A particle in a floor plan of 15 rectangles

· A B · ·
· C D E F
· · G H I
J K L M ·
N · · O ·

The columns are 1, 2, 2, 1 and 2 wide, and the rows, from the top, 1, 2, 1, 2 and 4 high. Bound the lowest eigenvalue λ of the continuum −∇² in the lettered region, with ψ = 0 on its walls. Where is the coarse lower bound's slack?

Bounds are rounded outwards (lower ones down, upper ones up). Gaps come from the printed bounds.

Enlarging the region lowers λ, so the enclosing 8×10 box gives λ ≥ π²(1/64 + 1/100) ≥ 0.2529. Rounding it into a disc of the same area 43 also lowers it (Faber–Krahn), so λ ≥ 2.4048²π/43 ≥ 0.4225. Along a wall-to-wall chord of length ℓ, the kinetic energy is at least π²/ℓ² per unit probability. Summed over the axis-parallel chords through a point, 1/ℓ² is 1/81 + 1/49 = 130/3969 in E; 1/81 + 1/36 = 13/324 in M; 1/49 + 1/36 = 85/1764 in D; 1/81 + 1/25 = 106/2025 in H; 1/36 + 1/36 = 1/18 in J and L; 1/36 + 1/25 = 61/900 in G; and no less in A, B, C, F, I, K, N and O. So λ ≥ 130π²/3969 ≥ 0.3232.

The inscribed 5×3 rectangle DEFGHI gives λ ≤ 34π²/225 ≤ 1.492. A better trial state mixes the normalized ground states of four rectangles, each extended by zero: u₁ on DEFGHI (5×3, level 1.492), u₂ on DEGHLM (3×5, level 1.492), u₃ on ABCD (4×3, level 1.714) and u₄ on JKLM (6×2, level 2.742). Where they overlap, (∫uᵢuⱼ, ∫∇uᵢ·∇uⱼ) is (0.536, 0.424) for u₁u₂; (0.145, −0.0985) for u₁u₃; (0.146, −0.106) for u₂u₃; (0.273, 0.184) for u₂u₄. These are rounded to the safe side, and ψ = 10u₁ + 10u₂ + 8u₃ + u₄ has ∫ψ² ≥ 424.22 and ∫|∇ψ|² ≤ 466.598, so λ ≤ 1.100.

Hersch's method gives each shared edge its own number p, and adds p∫ψ² over that edge to the energy on one side and −p∫ψ² on the other, which changes nothing in total. Each rectangle then separates into intervals with these Robin coefficients at their ends (∞ at walls), and λ is at least the lowest rectangle's level. The table gives each interval's two coefficients and its ground state, with rounded constants and coordinates measured within the rectangle, and adds up the exact levels, each rounded down.

rectangle | x ends: ground state | y ends: ground state | level ≥
A | (∞, −0.4): sin(0.380x) | (−0.7, ∞): sin(0.921(1−y)) | 0.144 + 0.847 = 0.991
B | (0.4, ∞): sin(0.979(2−x)) | (−1, ∞): (1−y) | 0.959
C | (∞, −0.7): sinh(0.570x) | (∞, 0.7): sin(1.07y) | −0.326 + 1.153 = 0.827
D | (0.7, 0.3): cos(0.637x − 0.83) | (0.2, 1): sin(0.648(2−y) + 0.57) | 0.405 + 0.419 = 0.824
E | (−0.3, 0.5): sin(0.216(1−x) + 0.41) | (0.2, ∞): sin(0.895(2−y)) | 0.046 + 0.801 = 0.847
F | (−0.5, ∞): (2−x) | (0.3, ∞): sin(0.940(2−y)) | 0.883
G | (∞, 0.2): sin(0.895x) | (0.3, −0.2): sin(0.197y + 0.58) | 0.801 + 0.038 = 0.839
H | (−0.2, 1): cos(0.686x + 0.28) | (0.9, −0.2): cos(0.648y − 0.95) | 0.470 + 0.419 = 0.889
I | (−1, ∞): sinh(0.958(2−x)) | (∞, −0.3): sin(1.35y) | −0.917 + 1.829 = 0.912
J | (∞, −1.3): sinh(0.978x) | (3, ∞): sin(1.36(2−y)) | −0.956 + 1.844 = 0.888
K | (1.3, −1.2): sinh(1.20x + 1.6) | (∞, ∞): sin(πy/2) | −1.439 + 2.467 = 1.028
L | (1.2, 0.4): sin(0.751x + 0.56) | (∞, −0.3): sin(0.526y) | 0.563 + 0.277 = 0.840
M | (−0.4, ∞): sin(1.26(1−x)) | (3, −0.9): sinh(0.870y + 0.30) | 1.598 − 0.757 = 0.841
N | (∞, ∞): sin(πx) | (∞, −3): sinh(3.00y) | 9.869 − 9.000 = 0.869
O | (∞, ∞): sin(πx) | (∞, −3): sinh(3.00y) | 9.869 − 9.000 = 0.869

Hence λ ≥ 0.824, set by D. Subdividing tightens this. Each row below uses the optimal p on its grid for the lower bound, and Rayleigh–Ritz with piecewise biquadratic functions for the upper one. Graded parts grow as 1:3:5:… from both ends.

parts per side | numbers p | functions | lower | upper | gap/upper | time
1 | 18 | 37 | 0.849 | 0.980 | 13% | 6 ms
2 equal | 96 | 193 | 0.896 | 0.966 | 7.2% | 20 ms
4 equal | 432 | 865 | 0.927 | 0.960 | 3.4% | 50 ms
8 equal | 1824 | 3649 | 0.942 | 0.958 | 1.7% | 0.2 s
8 graded | 1824 | 3649 | 0.9484 | 0.9560 | 0.79% | 0.3 s
16 graded | 7488 | 14977 | 0.9535 | 0.9557 | 0.23% | 0.7 s

The certificate's 0.824 closes 75% of the gap between Faber–Krahn's 0.4225 and the upper bound 0.9557.

With undivided rectangles, the best p makes all 15 levels equal, and their Lagrange multipliers act as probabilities. On the best trial state the 15 inequalities have a total slack of 0.9557 − 0.849 ≈ 0.11. The shares, uncertified, are:

rectangle | multiplier | trial probability | slack
D | 35.7% | 35.3% | 52.6%
G | 15.7% | 16.1% | 4.8%
E | 12.7% | 14.3% | 3.2%
L | 9.4% | 9.1% | 10.4%
H | 8.2% | 8.0% | 13.1%
F | 5.2% | 6.0% | 0.2%
C | 5.4% | 4.2% | 5.0%
M | 2.1% | 2.3% | 3.0%
I | 1.7% | 1.9% | 2.5%
B | 2.2% | 1.8% | 3.8%
A | 1.1% | 0.7% | <0.1%
K | 0.6% | 0.3% | 1.3%
the other three together | <0.1% | <0.1% | 0.1%